The spectral gap from a supersymmetric partner

(a) On the line let W = −3e^(−2x) + e^(−x) + 6 and H₋ = −d²/dx² + W² − W′. Its gap Δ is the slowest relaxation rate of the diffusion dX = −2W(X)dt + √2·dB. Bound Δ.
(b) As in (a), with W = −3e^(−2x) + 2e^(−x) + 6.

Bounds are rounded outwards (lower ones down, upper ones up). Percentages come from the rounded numbers as printed.

(a) With Q = d/dx + W, H₋ = Q†Q annihilates the normalizable exp(−∫W). QQ† has the same spectrum without that zero, so Δ is the lowest level of H = QQ† = −d²/dx² + V, with V = W² + W′. Put y = e^(−x) > 0, so that y′ = −y and V = 9y⁴ − 6y³ − 29y² + 11y + 36.

The Bakry–Émery bound Δ ≥ inf 2W′ says nothing, as 2W′ = 12y² − 2y gets down to about −0.083.

For real w(x), integrating ‖ψ′ + wψ‖² by parts gives H = A†A + U, with A = d/dx + w and U = V + w′ − w². As A†A ≥ 0, Δ ≥ inf U, and a number lies under U if the difference can be written with no negative term.

With w = ay², U = (9 − a²)y⁴ − 6y³ − (2a + 29)y² + 11y + 36, and inf U is largest near a = −0.469. For w = −y²/3,
  w′ = 2y²/3 and w² = y⁴/9
  U = 80y⁴/9 − 6y³ − 85y²/3 + 11y + 36
  U − 267/20 = 80y⁴/9 − 6y³ − 85y²/3 + 11y + 453/20 = (y − 29/20)²(80y²/9 + 178y/9 + 2611/360) + (1109/360)(y − 31/20)² ≥ 0
so Δ ≥ 267/20 = 13.35.

With w = by² + a, U = (9 − b²)y⁴ − 6y³ − (2ab + 2b + 29)y² + 11y + 36 − a², and inf U is largest near a = 3.85 and b = −2.28. For w = 15/4 − 9y²/4,
  w′ = 9y²/2 and w² = 81y⁴/16 − 135y²/8 + 225/16
  U = 63y⁴/16 − 6y³ − 61y²/8 + 11y + 351/16
  U − 83/4 = 63y⁴/16 − 6y³ − 61y²/8 + 11y + 19/16 = (y − 3/2)²(63y²/16 + 93y/16 + 171/704) + (125/176)(y − 19/20)² ≥ 0
so Δ ≥ 83/4 = 20.75.

No orthogonality is needed for an upper bound on the partner. Take ψ = φ = y⁹ e^(−7y), so that ψ′/φ = 7y − 9. Averaging over the normalized φ², ⟨yⁿ⁺¹⟩/⟨yⁿ⟩ = (n + 18)/14, so ⟨y⟩ = 9/7, ⟨y²⟩ = 171/98, ⟨y³⟩ = 855/343 and ⟨y⁴⟩ = 2565/686. Then
  kinetic = ⟨49y² − 126y + 81⟩ = 171/2 − 162 + 81 = 9/2
  potential = ⟨9y⁴ − 6y³ − 29y² + 11y + 36⟩ = 23085/686 − 5130/343 − 4959/98 + 99/7 + 36 = 6255/343
and Δ ≤ 9/2 + 6255/343 = 15597/686 < 22.74.

So 20.75 ≤ Δ ≤ 22.74, a gap of 8.8% of Δ itself. Numerically (uncertified) Δ ≈ 22.563. On the same scale the lower bounds 13.35 and 20.75 miss it by 41% and 8.0%, and the upper by 0.78%.

(b) Put y = e^(−x) > 0, so that y′ = −y and V = 9y⁴ − 12y³ − 26y² + 22y + 36.

The Bakry–Émery bound Δ ≥ inf 2W′ says nothing, as 2W′ = 12y² − 4y gets down to about −0.33.

With w = ay², U = (9 − a²)y⁴ − 12y³ − (2a + 26)y² + 22y + 36, and inf U is largest near a = −0.367. For w = −y²/2,
  w′ = y² and w² = y⁴/4
  U = 35y⁴/4 − 12y³ − 25y² + 22y + 36
  U − 121/8 = 35y⁴/4 − 12y³ − 25y² + 22y + 167/8 = y(y − 5/3)²(35y/4 + 103/6) + (95/12)(y − 73/45)² + 403/9720 ≥ 0
so Δ ≥ 121/8 > 15.12.

With w = by² + a, U = (9 − b²)y⁴ − 12y³ − (2ab + 2b + 26)y² + 22y + 36 − a², and inf U is largest near a = 3.66 and b = −1.71. For w = 11/3 − 5y²/3,
  w′ = 10y²/3 and w² = 25y⁴/9 − 110y²/9 + 121/9
  U = 56y⁴/9 − 12y³ − 94y²/9 + 22y + 203/9
  U − 203/9 = 56y⁴/9 − 12y³ − 94y²/9 + 22y = y(y − 5/3)²(56y/9 + 527/432) + (361/48)y(y − 269/171)² ≥ 0
so Δ ≥ 203/9 > 22.55.

With w = ky² + by + a, U = (9 − k²)y⁴ − (2bk + 12)y³ − (2ak + b² + 2k + 26)y² + (−2ab − b + 22)y + 36 − a², and inf U is largest near a = 3.23, b = 2.32 and k = −3.00. For w = −3y² + 47y/20 + 16/5,
  w′ = 6y² − 47y/20 and w² = 9y⁴ − 141y³/10 − 5471y²/400 + 376y/25 + 256/25
  U = 21y³/10 − 2529y²/400 + 461y/100 + 644/25
  U − 51/2 = 21y³/10 − 2529y²/400 + 461y/100 + 13/50 = (21/10)y(y − 31/20)² + (3/16)(y − 7/6)² + 9y/4000 + 23/4800 ≥ 0
so Δ ≥ 51/2 = 25.5.

Take ψ = φ = y¹⁰ e^(−7y), so that ψ′/φ = 7y − 10. Averaging over the normalized φ², ⟨yⁿ⁺¹⟩/⟨yⁿ⟩ = (n + 20)/14, so ⟨y⟩ = 10/7, ⟨y²⟩ = 15/7, ⟨y³⟩ = 165/49 and ⟨y⁴⟩ = 3795/686. Then
  kinetic = ⟨49y² − 140y + 100⟩ = 105 − 200 + 100 = 5
  potential = ⟨9y⁴ − 12y³ − 26y² + 22y + 36⟩ = 34155/686 − 1980/49 − 390/7 + 220/7 + 36 = 14471/686
and Δ ≤ 5 + 14471/686 = 17901/686 < 26.10.

So 25.50 ≤ Δ ≤ 26.10, a gap of 2.3% of Δ itself. Numerically (uncertified) Δ ≈ 25.873. On the same scale the lower bounds 15.12, 22.55 and 25.50 miss it by 42%, 13% and 1.4%, and the upper by 0.88%.